Certifying the spin gap of a seven-site cluster with 11 bonds in the attractive Hubbard model

The seven sites have one orbital each, and the 11 bonds are 1–2–3–4–5, 6–7, 1–3, 1–5, 1–6, 2–5, 2–6 and 3–6. The Hamiltonian is H = −t Σ hᵢⱼ + U Σ nᵢ↑nᵢ↓, where hᵢⱼ = Σσ (c†ᵢσ cⱼσ + h.c.) hops along a bond. Here t = 1 and U = −4, so energies are in units of t.

For nine electrons in this finite lattice model, E(S) is the lowest energy with total spin S. Which spin lies lowest, and by how much?

Bounds are rounded outwards (lower ones down, upper ones up). Gaps and percentages come from the rounded numbers.

The one-electron levels are −3.547, −1, −0.242, 0, 1, 1.592 and 2.197, so nine free electrons leave an open shell, with one in the orbital at 1. That level is spanned by |1⟩ − |2⟩.

S | multiplets | free electrons | E(S) ≤ (numerical eigenvector)
1/2 | 490 | −8.58 | −21.439
3/2 | 224 | −6.99 | −18.027
5/2 | 21 | −4.55 | −12.546

The trial states suggest Δ = E(3/2) − E(1/2) ≈ 3.412, but a positive lower bound on Δ needs a lower bound on E(3/2) above −21.439. We minimize ⟨H⟩ over moments for which ⟨A†B⟩ is a positive semidefinite matrix, and verify the dual solution in interval arithmetic. The sector enters as ⟨A†Z⟩ = 0 for Z = Σnᵢ − 9 and the total Sᶻ − S and S⁺, which annihilate a multiplet's top state. Operators that lead to an impossible sector are set to annihilate the state. Moments are averaged over the symmetry (1↔2). Rung 0 draws A and B from 1, cᵢσ, nᵢ, nᵢ↑nᵢ↓, cᵢ↑cᵢ↓ and the spins Sᵢ, and each later rung adds a family, all together with adjoints, spin-rotated images and i ↔ j.

rung | added | moments | seconds | E(1/2) ≥ | E(3/2) ≥ | Δ ≥ | Δ ≤
0 | – | 223 and 223 | 0.1 | −24.578 | −18.986 | 2.453 | 6.551
1 | nᵢ↓cᵢ↑ on the 7 sites | 317 and 317 | 0.2 | −22.314 | −18.443 | 2.996 | 4.287
2 | c†ⱼ↓cᵢ↑cᵢ↓ on the 11 bonds | 776 and 776 | 0.9 | −22.104 | −18.321 | 3.118 | 4.077
3 | nᵢcⱼ↑ on the 11 bonds | 1415 and 1415 | 3.5 | −21.669 | −18.090 | 3.349 | 3.642
4 | c†ᵢσ cⱼσ′ and cᵢσ cⱼσ′ on the 11 bonds | 1892 and 1892 | 5.3 | −21.662 | −18.074 | 3.365 | 3.635
5 | c†ₖ↓cᵢ↑cᵢ↓ on the 8 pairs i, k two bonds apart | 2476 and 2476 | 14 | −21.610 | −18.058 | 3.381 | 3.583
6 | nᵢcₖ↑ on the 8 pairs i, k two bonds apart | 2898 and 2898 | 30 | −21.567 | −18.042 | 3.397 | 3.540
7 | Sᶻᵢcⱼ↑ + S⁻ᵢcⱼ↓ on the 11 bonds | 4103 and 4103 | 75 | −21.533 | −18.035 | 3.404 | 3.506

Rung 0 is the first to prove Δ > 0, and the last bracket is 3.0% as wide as the expected gap. For the other spins, a certified diagonalization gives E(5/2) ≥ −12.547. So the ground state is a doublet, and these bounds put every other spin at least 3.404 higher. Here the sectors are small enough for verified Cholesky factorizations of H − E. With the numerical eigenvectors they give −21.4395 ≤ E(1/2) ≤ −21.4394 and −18.0276 ≤ E(3/2) ≤ −18.0275, so 3.4118 ≤ Δ ≤ 3.4120. The differences of each rung's two lower bounds, 3.871, 3.783, 3.579, 3.588, 3.552, 3.525 and 3.498 from rung 1 on, are only estimates. At rung 4, a rotation-invariant mixture with only ⟨S²⟩ ≥ 15/4 has 894 moments and gives E(3/2) ≥ −20.909, a loss of 2.835. Keeping Sᶻ = 3/2 but dropping the condition on S⁺ gives −18.075, a loss of 0.001.

Some uncertified moments at rung 7, beside the symmetry-averaged trial states', are:

moment | S = 1/2, optimum | S = 1/2, trial | S = 3/2, optimum | S = 3/2, trial
⟨Sᶻ₁⟩ | 0.114 | 0.179 | 0.256 | 0.256
⟨Sᶻ₃⟩ | 0.062 | 0.026 | 0.255 | 0.257
⟨Sᶻ₄⟩ | 0.050 | 0.036 | 0.103 | 0.101
⟨Sᶻ₅⟩ | 0.054 | 0.030 | 0.212 | 0.214
⟨Sᶻ₆⟩ | 0.077 | 0.035 | 0.263 | 0.264
⟨Sᶻ₇⟩ | 0.028 | 0.014 | 0.154 | 0.152
⟨h₁₂⟩ | 0.462 | 0.293 | 0.360 | 0.357
⟨h₁₃⟩ | 0.484 | 0.532 | 0.704 | 0.716
⟨h₁₅⟩ | 0.687 | 0.633 | 0.638 | 0.634
⟨h₁₆⟩ | 0.647 | 0.664 | 0.463 | 0.462
⟨h₃₄⟩ | 0.845 | 0.949 | 0.719 | 0.711
⟨h₃₆⟩ | 0.697 | 0.858 | 0.196 | 0.187
⟨h₄₅⟩ | 0.653 | 0.635 | 0.908 | 0.919
⟨h₆₇⟩ | 0.807 | 0.909 | 0.737 | 0.737
electrons per orbital at −0.242 | 1.831 | 1.863 | 1.828 | 1.827
electrons per orbital at 0.000 | 1.833 | 1.872 | 1.152 | 1.150
electrons per orbital at 1.000 | 0.786 | 1.000 | 1.000 | 1.000
electrons per orbital at 1.592 | 0.443 | 0.207 | 0.990 | 0.996
electrons per orbital at 2.197 | 0.275 | 0.248 | 0.119 | 0.113

For other values of U the first rungs give these lower bounds on Δ.

U | E(1/2) ≤ | E(3/2) ≤ | difference | rung 1 | rung 2 | rung 3 | rung 4 | rung 5
−8 | −36.365 | −29.692 | 6.673 | 6.033 | 6.198 | 6.566 | 6.584 | 6.611
−2 | −14.656 | −12.363 | 2.293 | 2.097 | 2.159 | 2.262 | 2.274 | 2.281
1 | −5.821 | −4.491 | 1.330 | 1.234 | 1.273 | 1.309 | 1.323 | 1.326
2 | −3.235 | −2.138 | 1.097 | 0.832 | 0.929 | 1.022 | 1.057 | 1.074
4 | 1.550 | 2.295 | 0.745 | 0.233 | 0.372 | 0.571 | 0.617 | 0.659
8 | 10.285 | 10.686 | 0.401 | −0.326 | −0.215 | 0.125 | 0.183 | 0.234
16 | 26.760 | 26.952 | 0.192 | −0.669 | −0.603 | −0.159 | −0.086 | −0.043